Bazley's bounds for a two-electron quantum dot, with truncated Coulomb repulsion

Two electrons in ℝ² have H = ½(p₁² + p₂² + r₁² + r₂²) + V in oscillator units, with V = 10/(1 + r) at distance r. E is the lowest level with relative angular momentum 1 (a triplet) and an unexcited centre of mass.

Bounds are rounded outwards (lower ones down, upper ones up). Gaps and other percentages come from the printed numbers.

Write the state as f(r) times the free r exp(−r²/4). On f, H = 3 + K + V, and means ⟨…⟩ have the weight r³ exp(−r²/2). Here Krᵏ = k rᵏ − k(k + 2) rᵏ⁻², so Kr² = −8 + 2r² and Kr⁴ = −24r² + 4r⁴. ⟨Krᵏ⟩ = 0 and ⟨r⟩ = μ = (3/2)√(π/2) ≈ 1.879971 give ⟨r²⟩ = 4, ⟨r³⟩ = 5μ, ⟨r⁴⟩ = 24, ⟨r⁵⟩ = 35μ, ⟨r⁶⟩ = 192, ⟨r⁷⟩ = 315μ, ⟨r⁸⟩ = 1920 and ⟨r⁹⟩ = 3465μ.

K has eigenfunctions f₀ = 1, f₁ = 1 − (1/4)r² and f₂ = 1 − (1/2)r² + (1/24)r⁴, at 0, 2 and 4, and ⟨f₁²⟩ = ⟨1 − (1/2)r² + (1/16)r⁴⟩ = 1 − 2 + 3/2 = 1/2 and ⟨f₂²⟩ = ⟨1 − r² + (1/3)r⁴ − (1/24)r⁶ + (1/576)r⁸⟩ = 1 − 4 + 8 − 8 + 10/3 = 1/3. If P projects on the first n, Schwarz's inequality gives Bazley's V ≥ P(PV⁻¹P)⁻¹P. K plus this smaller operator is an n × n matrix with all other levels untouched, so its levels are lower bounds. V⁻¹ = (1 + r)/10 needs
⟨f₀|1 + r|f₀⟩ = ⟨1 + r⟩ = 1 + μ
⟨f₀|1 + r|f₁⟩ = ⟨1 + r − (1/4)r² − (1/4)r³⟩ = 1 + μ − 1 − (5/4)μ = −(1/4)μ
⟨f₁|1 + r|f₁⟩ = ⟨1 + r − (1/2)r² − (1/2)r³ + (1/16)r⁴ + (1/16)r⁵⟩ = 1/2 + (11/16)μ
⟨f₀|1 + r|f₂⟩ = ⟨1 + r − (1/2)r² − (1/2)r³ + (1/24)r⁴ + (1/24)r⁵⟩ = −(1/24)μ
⟨f₁|1 + r|f₂⟩ = ⟨1 + r − (3/4)r² − (3/4)r³ + (1/6)r⁴ + (1/6)r⁵ − (1/96)r⁶ − (1/96)r⁷⟩ = −(19/96)μ
⟨f₂|1 + r|f₂⟩ = ⟨1 + r − r² − r³ + (1/3)r⁴ + (1/3)r⁵ − (1/24)r⁶ − (1/24)r⁷ + (1/576)r⁸ + (1/576)r⁹⟩ = 1/3 + (107/192)μ.
Normalized, V⁻¹ ≈ [[0.2880, −0.06647, −0.01357], [−0.06647, 0.3585, −0.09114], [−0.01357, −0.09114, 0.4143]], which is inverted before rounding.
n = 1 gives the level 10/(1 + μ) ≈ 3.472, but f₁ stays at 2, so only E − 3 ≥ 2.
For n = 2, inverting and adding K gives [[3.6275, 0.6726], [0.6726, 4.9141]], with lowest eigenvalue 4.2708 − √(0.6433² + 0.6726²) ≈ 3.340 < 4, so E − 3 ≥ 3.340.
For n = 3, inverting and adding K gives [[3.659, 0.751, 0.285], [0.751, 5.109, 0.708], [0.285, 0.708, 6.579]], with lowest eigenvalue 3.340 < 6, so E − 3 ≥ 3.340.

Rayleigh–Ritz in the same functions gives upper bounds. Here are the bounds on E − 3, with gaps relative to V's shift of this level, about 3.34.
n | lower | upper | gap
1 | 2.000 | 3.681 | 50%
2 | 3.34010 | 3.34077 | 0.020%
4 | 3.34019 | 3.34062 | 0.013%
8 | 3.340374 | 3.340474 | 0.0030%
16 | 3.340435 | 3.340455 | 0.00060%
32 | 3.3404491 | 3.3404523 | 9.6×10⁻⁵%
The last step divides the gap by 0.00060/(9.6×10⁻⁵) ≈ 6.3, and 91% of the rest is the lower bound's, measured from the middle of the final enclosure. Inner projections and Rayleigh–Ritz on 12 powers of r, odd ones included (70 ms), give 3.3404520120 ≤ E − 3 ≤ 3.3404520172. Altogether 6.3404520120 ≤ E ≤ 6.3404520172.